Checking a proposed bound for the transverse-field Ising model on the complete bipartite graph of 2 + 3 sites

Each site has a spin ½ with Pauli matrices X, Y, Z, and a string is a product of these. A bound on the lowest eigenvalue E₀ is claimed by adding the numbered lines. Is the proof sound, and is the claim true?
  (a) H = Z₁Z₃ + 2Z₁Z₄ + Z₁Z₅ + Z₂Z₃ + 2Z₂Z₄ + Z₂Z₅ − X₁ − X₂ − 4X₃ − X₄ − 4X₅
    (1) −X₁ + 2Z₁Z₄ ≥ −√5, as these anticommute
    (2) −X₂ ≥ −1
    (3) −4X₃ + Z₁Z₃ ≥ −√17, as these anticommute
    (4) −X₄ + 2Z₂Z₄ ≥ −√5, as these anticommute
    (5) −4X₅ + Z₁Z₅ ≥ −√17, as these anticommute
    (6) Z₂Z₅ ≥ −1
    Claim: E₀ ≥ −2 − 2√5 − 2√17
  (b) H = −3Z₁Z₃ − 3Z₁Z₄ − 2Z₁Z₅ − 2Z₂Z₃ − 2Z₂Z₄ − 3Z₂Z₅ − X₁ − X₂ − 2X₃ − 2X₄ − X₅
    (1) −X₁ − 2Z₁Z₅ ≥ −√5, as these anticommute
    (2) −X₂ − 2Z₂Z₃ ≥ −√5, as these anticommute
    (3) −2X₃ − 3Z₁Z₃ ≥ −√13, as these anticommute
    (4) −2X₄ − 3Z₁Z₄ − 2Z₂Z₄ ≥ −√17, as these anticommute
    (5) −X₅ − 3Z₂Z₅ ≥ −√10, as these anticommute
    Claim: E₀ ≥ −2√5 − √10 − √13 − √17
  (c) H = −Z₁Z₃ − Z₁Z₄ − Z₁Z₅ − Z₂Z₃ − Z₂Z₄ − Z₂Z₅ − X₁ − X₂ − X₃ − X₄ − X₅
    (1) −X₁ − Z₁Z₃ ≥ −1, as when one string is ±1 the rest have mean 0
    (2) −X₂ − Z₂Z₄ ≥ −√2, as these anticommute
    (3) −X₃ − Z₂Z₃ ≥ −1, as when one string is ±1 the rest have mean 0
    (4) −X₄ − Z₁Z₄ ≥ −1, as when one string is ±1 the rest have mean 0
    (5) −X₅ − Z₁Z₅ ≥ −√2, as these anticommute
    (6) −Z₂Z₅ ≥ −1
    Claim: E₀ ≥ −4 − 2√2

Proved bounds are rounded outwards (lower ones down, upper ones up). Percentages come from the rounded numbers as printed.

(a) Line by line:
(1) (−X₁ + 2Z₁Z₄)² = 5, so the minimum is −√5.
(2) (−X₂)² = 1, so the minimum is −1.
(3) (−4X₃ + Z₁Z₃)² = 17, so the minimum is −√17.
(4) (−X₄ + 2Z₂Z₄)² = 5, so the minimum is −√5.
(5) (−4X₅ + Z₁Z₅)² = 17, so the minimum is −√17.
(6) (Z₂Z₅)² = 1, so the minimum is −1.
The left sides add up to H − (Z₂Z₃), not to H. With the missing term bounded by its size, the argument proves only E₀ ≥ −√5 − 1 − √17 − √5 − √17 − 1 − 1 = −3 − 2√5 − 2√17 ≥ −15.7184, against the claimed −2 − 2√5 − 2√17 ≈ −14.7183.

For an upper bound, take these blocks side by side (unnormalized, with Z = 1 on ↑):
  4|↑↑⟩ + 6|↑↓⟩ + |↓↑⟩ + |↓↓⟩ on sites 1 and 3, with ⟨X₁⟩ = 10/27, ⟨Z₁⟩ = ⟨X₃⟩ = 25/27, ⟨Z₃⟩ = ⟨Z₁Z₃⟩ = −10/27
  |↑↑⟩ + 6|↑↓⟩ + |↓↓⟩ on sites 2 and 4, with ⟨X₂⟩ = ⟨X₄⟩ = 6/19, ⟨Z₂⟩ = 18/19, ⟨Z₄⟩ = −18/19, ⟨Z₂Z₄⟩ = −17/19
  2|↑⟩ + 3|↓⟩ on site 5, with ⟨X₅⟩ = 12/13, ⟨Z₅⟩ = −5/13
A term's mean is the product of its parts' means in the blocks. This gives ⟨H⟩ = −10/27 + 2·(25/27)·(−18/19) + (25/27)·(−5/13) + (18/19)·(−10/27) + 2·(−17/19) + (18/19)·(−5/13) − 10/27 − 6/19 − 4·(25/27) − 6/19 − 4·(12/13) ≤ −13.3835. That does not contradict the claim.

On any set of mutually anticommuting strings P, Σ⟨P⟩² ≤ 1, because the operator Σ⟨P⟩P has the mean Σ⟨P⟩² and squares to that same number. These inequalities can be added with weights. The weighted sets
  3 × {Z₁Z₃, X₃}
  3 × {Z₂Z₃, X₃}
  2 × {Z₁Z₄, X₁}
  1 × {Z₁Z₄, X₄}
  2 × {Z₂Z₄, X₂}
  1 × {Z₂Z₄, X₄}
  3 × {Z₁Z₅, X₅}
  3 × {Z₂Z₅, X₅}
add up to 3⟨Z₁Z₃⟩² + 3⟨Z₁Z₄⟩² + 3⟨Z₁Z₅⟩² + 3⟨Z₂Z₃⟩² + 3⟨Z₂Z₄⟩² + 3⟨Z₂Z₅⟩² + 2⟨X₁⟩² + 2⟨X₂⟩² + 6⟨X₃⟩² + 2⟨X₄⟩² + 6⟨X₅⟩² ≤ 18. By Cauchy–Schwarz, with each squared coupling divided by its coefficient in that sum,
  ⟨H⟩² ≤ 18·(1/3 + 4/3 + 1/3 + 1/3 + 4/3 + 1/3 + 1/2 + 1/2 + 16/6 + 1/2 + 16/6) = 195,
so E₀ ≥ −√195 ≥ −13.9643. The claim is true, though its proof was not sound.

Hence −13.9643 ≤ E₀ ≤ −13.3835, a gap of 4.3% of the trial energy's depth below the spectrum's mean (at 0). Numerically (uncertified) E₀ ≈ −13.5841, so the lower bound has 65% of the slack.

(b) Line by line:
(1) (−X₁ − 2Z₁Z₅)² = 5, so the minimum is −√5.
(2) (−X₂ − 2Z₂Z₃)² = 5, so the minimum is −√5.
(3) (−2X₃ − 3Z₁Z₃)² = 13, so the minimum is −√13.
(4) Z₁Z₄ and Z₂Z₄ commute, and leave the cross term 2(−3Z₁Z₄)(−2Z₂Z₄) = 12Z₁Z₂. The square is 17 + 12Z₁Z₂, so the minimum is −√29, not −√17.
(5) (−X₅ − 3Z₂Z₅)² = 10, so the minimum is −√10.
The left sides add up to H. With line (4) corrected, the argument proves only E₀ ≥ −√5 − √5 − √13 − √29 − √10 = −2√5 − √10 − √13 − √29 ≥ −16.6252, against the claimed −2√5 − √10 − √13 − √17 ≈ −15.3631.

For an upper bound, take these blocks side by side:
  |↓↑⟩ + 5|↓↓⟩ on sites 1 and 4, with ⟨X₁⟩ = 0, ⟨Z₁⟩ = −1, ⟨X₄⟩ = 5/13, ⟨Z₄⟩ = −12/13, ⟨Z₁Z₄⟩ = 12/13
  |↑↓⟩ + |↓↑⟩ + 7|↓↓⟩ on sites 2 and 5, with ⟨X₂⟩ = ⟨X₅⟩ = 14/51, ⟨Z₂⟩ = ⟨Z₅⟩ = −49/51, ⟨Z₂Z₅⟩ = 47/51
  |↑⟩ + 5|↓⟩ on site 3, with ⟨X₃⟩ = 5/13, ⟨Z₃⟩ = −12/13
This gives ⟨H⟩ = −3·(−1)·(−12/13) − 3·(12/13) − 2·(−1)·(−49/51) − 2·(−49/51)·(−12/13) − 2·(−49/51)·(−12/13) − 3·(47/51) − 14/51 − 2·(5/13) − 2·(5/13) − 14/51 = −3505/221 ≤ −15.8597. That is below the claimed bound, so the claim is false.

Hence −16.6252 ≤ E₀ ≤ −15.8597, a gap of 4.8% of the trial energy's depth below the spectrum's mean (at 0). Numerically E₀ ≈ −16.0269, so the lower bound has 78% of the slack.

(c) Line by line:
(1) (−X₁ − Z₁Z₃)² = 2, so the minimum is −√2, not −1. It is reached where no one string is ±1.
(2) (−X₂ − Z₂Z₄)² = 2, so the minimum is −√2.
(3) (−X₃ − Z₂Z₃)² = 2, so the minimum is −√2, not −1. It is reached where no one string is ±1.
(4) (−X₄ − Z₁Z₄)² = 2, so the minimum is −√2, not −1. It is reached where no one string is ±1.
(5) (−X₅ − Z₁Z₅)² = 2, so the minimum is −√2.
(6) (−Z₂Z₅)² = 1, so the minimum is −1.
The left sides add up to H. With lines (1), (3) and (4) corrected, the argument proves only E₀ ≥ −√2 − √2 − √2 − √2 − √2 − 1 = −1 − 5√2 ≥ −8.0711, against the claimed −4 − 2√2 ≈ −6.8284.

For an upper bound, take these blocks side by side:
  5|↑⟩ + |↓⟩ on site 1, with ⟨X₁⟩ = 5/13, ⟨Z₁⟩ = 12/13
  5|↑⟩ + |↓⟩ on site 2, with ⟨X₂⟩ = 5/13, ⟨Z₂⟩ = 12/13
  4|↑⟩ + |↓⟩ on site 3, with ⟨X₃⟩ = 8/17, ⟨Z₃⟩ = 15/17
  4|↑⟩ + |↓⟩ on site 4, with ⟨X₄⟩ = 8/17, ⟨Z₄⟩ = 15/17
  4|↑⟩ + |↓⟩ on site 5, with ⟨X₅⟩ = 8/17, ⟨Z₅⟩ = 15/17
This gives ⟨H⟩ = −(12/13)·(15/17) − (12/13)·(15/17) − (12/13)·(15/17) − (12/13)·(15/17) − (12/13)·(15/17) − (12/13)·(15/17) − 5/13 − 5/13 − 8/17 − 8/17 − 8/17 = −1562/221 ≤ −7.0678. That is below the claimed bound, so the claim is false.

Hence −8.0711 ≤ E₀ ≤ −7.0678, a gap of 14% of the trial energy's depth below the spectrum's mean (at 0). Numerically E₀ ≈ −7.1800, so the lower bound has 89% of the slack.